Certifying the spin gap of quinoxaline in the Hubbard model

The molecule is C₈H₆N₂, with the SMILES c1ccc2nccnc2c1. Its 10 heavy atoms, numbered in that order, have one π orbital each, and the 11 bonds are 1–2–…–10, 1–10 and 4–9. The Hamiltonian is H = −t Σ hᵢⱼ + Σ εᵢnᵢ + U Σ nᵢ↑nᵢ↓, where hᵢⱼ = Σσ (c†ᵢσ cⱼσ + h.c.) hops along a bond. Here t = 1 and U = 1, so energies are in units of t. The site energy εᵢ is −0.5 on nitrogens 5 and 8, and 0 elsewhere.

For 10 π electrons in this finite lattice model, E(S) is the lowest energy with total spin S. Which spin lies lowest, and by how much?

Bounds are rounded outwards (lower ones down, upper ones up). Gaps and percentages come from the rounded numbers.

The Hückel levels are −2.414, −1.686, −1.515, −1, −0.764, 0.414, 1, 1.186, 1.550 and 2.229, so 10 free electrons close a shell below a gap of 1.178. Atom by atom, the frontier orbitals are (0.29, −0.29, −0.51, −0.10, 0.33, 0.19, −0.19, −0.33, 0.10, 0.51) at −0.764 and (0.23, 0.23, −0.33, −0.10, 0.47, −0.33, −0.33, 0.47, −0.10, −0.33) at 0.414. The table has the first four of the six possible spins.

S | multiplets | free electrons | E(S) ≤ (Lanczos vector)
0 | 19,404 | −14.76 | −12.407
1 | 29,700 | −13.58 | −11.349
2 | 12,375 | −11.58 | −9.593
3 | 1,925 | −8.88 | −7.387

The trial states suggest Δ = E(1) − E(0) ≈ 1.058, but a positive lower bound on Δ needs a lower bound on E(1) above −12.407. We minimize ⟨H⟩ over moments for which ⟨A†B⟩ is a positive semidefinite matrix, and verify the dual solution in interval arithmetic. The sector enters as ⟨A†Z⟩ = 0 for Z = Σnᵢ − 10 and the total Sᶻ − S and S⁺, which annihilate a multiplet's top state. Moments are averaged over the symmetry (1↔2, 3↔10, 4↔9, 5↔8, 6↔7). Rung 0 draws A and B from 1, cᵢσ, nᵢ, nᵢ↑nᵢ↓, cᵢ↑cᵢ↓ and the spins Sᵢ, and each later rung adds a family, all together with adjoints, spin-rotated images and i ↔ j.

rung | added | moments | seconds | E(0) ≥ | E(1) ≥ | Δ ≥ | Δ ≤
0 | – | 180 and 325 | 0.3 | −14.684 | −13.448 | −1.041 | 3.335
1 | nᵢ↓cᵢ↑ on the 10 atoms | 250 and 465 | 0.4 | −12.516 | −11.562 | 0.845 | 1.167
2 | Sᶻᵢcⱼ↑ + S⁻ᵢcⱼ↓ on the 11 bonds | 533 and 1052 | 2.2 | −12.459 | −11.451 | 0.956 | 1.110
3 | Sᶻᵢcₖ↑ + S⁻ᵢcₖ↓ on the 14 pairs i, k two bonds apart | 1148 and 2420 | 14 | −12.440 | −11.432 | 0.975 | 1.091
4 | c†ᵢσ cⱼσ′ and cᵢσ cⱼσ′ on the 11 bonds | 1436 and 3175 | 30 | −12.439 | −11.430 | 0.977 | 1.090
5 | c†ⱼ↓cᵢ↑cᵢ↓ on the 11 bonds | 2044 and 4450 | 58 | −12.430 | −11.406 | 1.001 | 1.081

Rung 1 is the first to prove Δ > 0, and the last bracket is 7.6% as wide as the expected gap. For the other spins, rung 1 without the condition on S⁺ gives E(S) ≥ −9.836 for all S ≥ 2. So the ground state is a singlet, and these bounds put every other spin at least 1.001 higher. The differences of each rung's two lower bounds, 0.954, 1.008, 1.008, 1.009 and 1.024 from rung 1 on, are only estimates. At rung 2, a rotation-invariant mixture with only ⟨S²⟩ ≥ 2 has 533 moments and gives E(1) ≥ −12.459, a loss of 1.008. Keeping Sᶻ = 1 but dropping the condition on S⁺ gives −11.451, with no loss at these digits.

Some uncertified moments at rung 5, beside the symmetry-averaged trial states', are:

moment | S = 0, optimum | S = 0, trial | S = 1, optimum | S = 1, trial
⟨Sᶻ₁⟩ | 0.000 | 0.000 | 0.069 | 0.063
⟨Sᶻ₃⟩ | 0.000 | 0.000 | 0.188 | 0.201
⟨Sᶻ₄⟩ | 0.000 | 0.000 | −0.001 | −0.011
⟨Sᶻ₅⟩ | 0.000 | 0.000 | 0.173 | 0.182
⟨Sᶻ₆⟩ | 0.000 | 0.000 | 0.071 | 0.065
⟨h₁₂⟩ | 1.188 | 1.186 | 1.423 | 1.477
⟨h₁,₁₀⟩ | 1.425 | 1.432 | 1.000 | 0.971
⟨h₃₄⟩ | 1.097 | 1.095 | 1.075 | 1.077
⟨h₄₅⟩ | 1.092 | 1.090 | 1.084 | 1.092
⟨h₄₉⟩ | 1.024 | 1.030 | 1.014 | 1.035
⟨h₅₆⟩ | 1.416 | 1.423 | 1.012 | 0.986
⟨h₆₇⟩ | 1.181 | 1.180 | 1.415 | 1.467
electrons per orbital at −1.000 | 1.981 | 1.987 | 1.926 | 1.979
electrons per orbital at −0.764 | 1.967 | 1.979 | 1.081 | 1.021
electrons per orbital at 0.414 | 0.034 | 0.022 | 0.932 | 0.980
electrons per orbital at 1.000 | 0.017 | 0.012 | 0.055 | 0.020

For other values of U the first rungs give these lower bounds on Δ.

U | E(0) ≤ | E(1) ≤ | difference | rung 1 | rung 2 | rung 3
2 | −10.392 | −9.482 | 0.910 | 0.361 | 0.658 | 0.696
4 | −7.403 | −6.830 | 0.573 | −0.388 | 0.119 | 0.224
8 | −4.580 | −4.324 | 0.256 | −0.679 | −0.196 | −0.032
16 | −2.853 | −2.729 | 0.124 | −0.434 | −0.158 | −0.023